Eight neutrons in the 0i13/2 shell with a Gaussian force: bounds on the lowest I = 2 level

Eight neutrons occupy one j = 13/2 orbit, a finite basis of 14 states, as in the simplest model of ¹⁹⁰Pb on a ¹⁸²Pb core. In MeV,
H = −2 n₀ − 0.92 n₂ − 0.36 n₄ − 0.13 n₆ + 0.02 n₈ + 0.16 n₁₀ + 0.3 n₁₂,
where n_J counts the pairs of angular momentum J = 0, 2, …, 12. The pair energies come, scaled and rounded, from an attraction ∝ exp(−r²/μ²) in even partial waves, and a repulsion half as strong in odd ones, with μ = 1 in units of the oscillator length. Bound E, the lowest of the seven levels with total spin I = 2.

Bounds are rounded outwards (lower ones down, upper ones up), and the certificate's collected terms down. Gaps and percentages come from the printed numbers.

⟨H⟩ depends only on the mean n_J ≥ 0, so minimizing it under any conditions that every state obeys bounds E from below. There are 8·7/2 = 28 pairs, so E ≥ 28·(−2) = −56. Written as a sum over pairs, I² fixes X = 6 n₂ + 20 n₄ + 42 n₆ + 72 n₈ + 110 n₁₀ + 156 n₁₂ at I(I + 1) + 8·6·j(j + 1) = 6 + 2340 = 2346. These sum rules give −21.42, at n₀ = 337/26 and n₁₂ = 391/26.

The square of the rank-k multipole operator (k = 2, …, 13) can't be negative. Recoupled into pairs, it is G_k = 8 + 2 Σ R_k(J) n_J ≥ 0, with R_k(J) = −14{13/2 13/2 J; 13/2 13/2 k} (a 6j symbol). The six holes form pairs too. In a channel of w = 2J + 1 states, reordering the operators counts h_J = n_J + w(1 − 2·8/14) ≥ 0 of them, so n₀ ≥ 1/7, n₂ ≥ 5/7, n₄ ≥ 9/7, n₆ ≥ 13/7, n₈ ≥ 17/7, n₁₀ ≥ 3 and n₁₂ ≥ 25/7. With v particles unpaired (the seniority), the quasi-spin Casimir gives n₀ = (8 − v)(8 − v)/28. The levels divide into 1 with v = 2, 3 with v = 4 and 3 with v = 6, so n₀ ≤ 9/7.

Of these 20 inequalities the minimum violates twelve. Each step imposes the violated one that raises the bound most. Only the closest runners-up are named, and bounds come from the unrounded minima.
1. G₁₃ ≈ 8 − 2 n₀ − 1.3 n₂ − 0.4673 n₄ − 0.0885 n₆ − 0.008 n₈ − 0.0003 n₁₀ − 3×10⁻⁶ n₁₂ is −17.9 there. Imposing G₁₃ ≥ 0 gives E ≥ −5.34, at n₀ ≈ 3.93, n₈ ≈ 16.77 and n₁₂ ≈ 7.30. In its place, G₃ (which was −29) would give −8.29, n₀ ≤ 9/7 would give −9.38 and G₅ (which was −30) would give −12.49.
2. Imposing n₀ ≤ 9/7 gives E ≥ −3.65, at n₀ = 9/7, n₂ ≈ 3.39, n₆ ≈ 11.51 and n₁₂ ≈ 11.81. In its place, G₁₁ (which was −5.5) would give −4.65, n₂ ≥ 5/7 would give −5.04 and n₄ ≥ 9/7 would give −5.09.
3. Imposing n₄ ≥ 9/7 gives E ≥ −3.58, at n₀ = 9/7, n₂ ≈ 3.00, n₄ = 9/7, n₆ ≈ 10.50 and n₁₂ ≈ 11.93. In its place, G₅ (which was −5.1) would give −3.59.
4. G₅ = 8 − (184756 n₀ + 39083 n₂ − 81415 n₄ − 2886 n₆ + 64614 n₈ − 60159 n₁₀ + 73931 n₁₂)/92378 is −3.93 there. Imposing G₅ ≥ 0 gives E ≥ −3.53, at n₀ = 9/7, n₂ ≈ 3.11, n₄ = 9/7, n₆ ≈ 8.91, n₁₀ ≈ 3.59 and n₁₂ ≈ 9.83. In its place, n₁₀ ≥ 3 would give −3.54.
5. G₇ = 8 − (1385670 n₀ − 330429 n₂ − 177745 n₄ + 409149 n₆ − 465201 n₈ + 488675 n₁₀ + 155727 n₁₂)/692835 is −2.76 there. Imposing G₇ ≥ 0 gives E ≥ −3.50, at n₀ = 9/7, n₂ ≈ 3.27, n₄ = 9/7, n₆ ≈ 6.28, n₈ ≈ 2.57, n₁₀ ≈ 4.87 and n₁₂ ≈ 8.43. In its place, n₈ ≥ 17/7 would give −3.50.
6. G₃ = 8 − (48620 n₀ + 31603 n₂ + 2105 n₄ − 19994 n₆ − 16654 n₈ + 10725 n₁₀ + 17303 n₁₂)/24310 is −0.157 there. Imposing G₃ ≥ 0 gives E ≥ −3.47, at n₀ = 9/7, n₂ ≈ 3.22, n₄ = 9/7, n₆ ≈ 6.32, n₈ ≈ 2.62, n₁₀ ≈ 4.86 and n₁₂ ≈ 8.41.
Now all 20 hold, and G₁₃ is no longer tight. For a certificate, subtract the conditions with rounded multipliers, collect terms, and give all 28 pairs the lowest coefficient:
H ≥ H − 0.63 (9/7 − n₀) − 0.0323 h₄ − 0.111 G₅ − 0.0271 G₇ − 0.233 G₃ − 0.00763 (X − 2346)
≥ 14.1627 − 0.6278 n₀ − 0.6289 n₂ − 0.6296 n₄ − 0.6296 n₆ − 0.6296 n₈ − 0.6297 n₁₀ − 0.6296 n₁₂
≥ 14.1627 − 28·0.6297 ≥ −3.47.
Leaving out one group at a time, the linear program falls to −6.20 without the odd-rank G_k, to −4.09 without seniority and to −3.51 without the hole pairs, and can spare the even-rank G_k.

Trial states in this sector bound E from above. One of greatest G₂, with n_J ≈ 1.04, 2.02, 3.86, 4.10, 4.10, 4.77, 8.11, gives E ≤ −2.59. The best I = 2 vector in 146 determinants (20 ms), with n_J ≈ 1.29, 2.26, 3.02, 3.87, 4.53, 5.47, 7.58, gives E ≤ −2.99. (The state of seniority 2 does as well, to two decimals.) The best vector's excess of 0.48 MeV over −3.47 comes from the certificate's terms (multiplier times value in the unrounded state), led by 0.111·1.58 for G₅ (37%), 0.233·0.701 for G₃ (34%), 0.0271·2.48 for G₇ (14%) and 0.0323·1.73 for h₄ (12%). The other 3% is rounding and smaller terms.

For O of the form a†a†a† (T1) or a†a†a (T2), the three-body terms of O†O + OO† ≥ 0 cancel, which leaves 34 matrix conditions on the n_J, of size ≤ 7. Step 6 violates 22, above all T2 at rank 7/2. That one implies −122 n₀ − 39 n₂ + 53 n₄ + 21 n₆ + 140 n₈ − 52 n₁₀ − 33 n₁₂ ≥ 0, where step 6 has −245, and this cut alone gives −3.40. With all 34, a minimum (uncertified) has n_J ≈ 1.29, 2.55, 2.52, 3.97, 4.61, 5.58, 7.49.
conditions | E ≥ | gap | time
sum rules | −21.42 | 638% | <1 ms
linear program | −3.47 | 17% | 1 ms
+ T1 | −3.42 | 15% | 20 ms
+ T2 | −3.12 | 4.5% | 40 ms
Gaps to the upper bound are shares of the 2.89 MeV of binding below −0.10, the mean energy of all states. So −3.12 ≤ E ≤ −2.99 MeV, with the lower bound from the T2 row, whose own certificate isn't printed.

Nearby spins have these numbers of levels, two lower bounds and upper bound.
I | levels | linear program | + T1, T2 | E ≤
0 | 4 | −4.14 | −4.10 | −4.09
1 | 1 | −2.68 | −2.05 | −0.43
2 | 7 | −3.47 | −3.12 | −2.99
3 | 5 | −2.91 | −2.40 | −1.58
4 | 11 | −3.36 | −3.02 | −2.47
5 | 7 | −2.78 | −2.28 | −1.59
6 | 13 | −3.19 | −2.87 | −2.23
7 | 9 | −2.58 | −2.11 | −1.42
The ground state lies at or below −4.09. Run on all 24 possible spins, listed or not, the linear program proves that it has I = 0, the least bound among the rest being −3.47 at I = 2.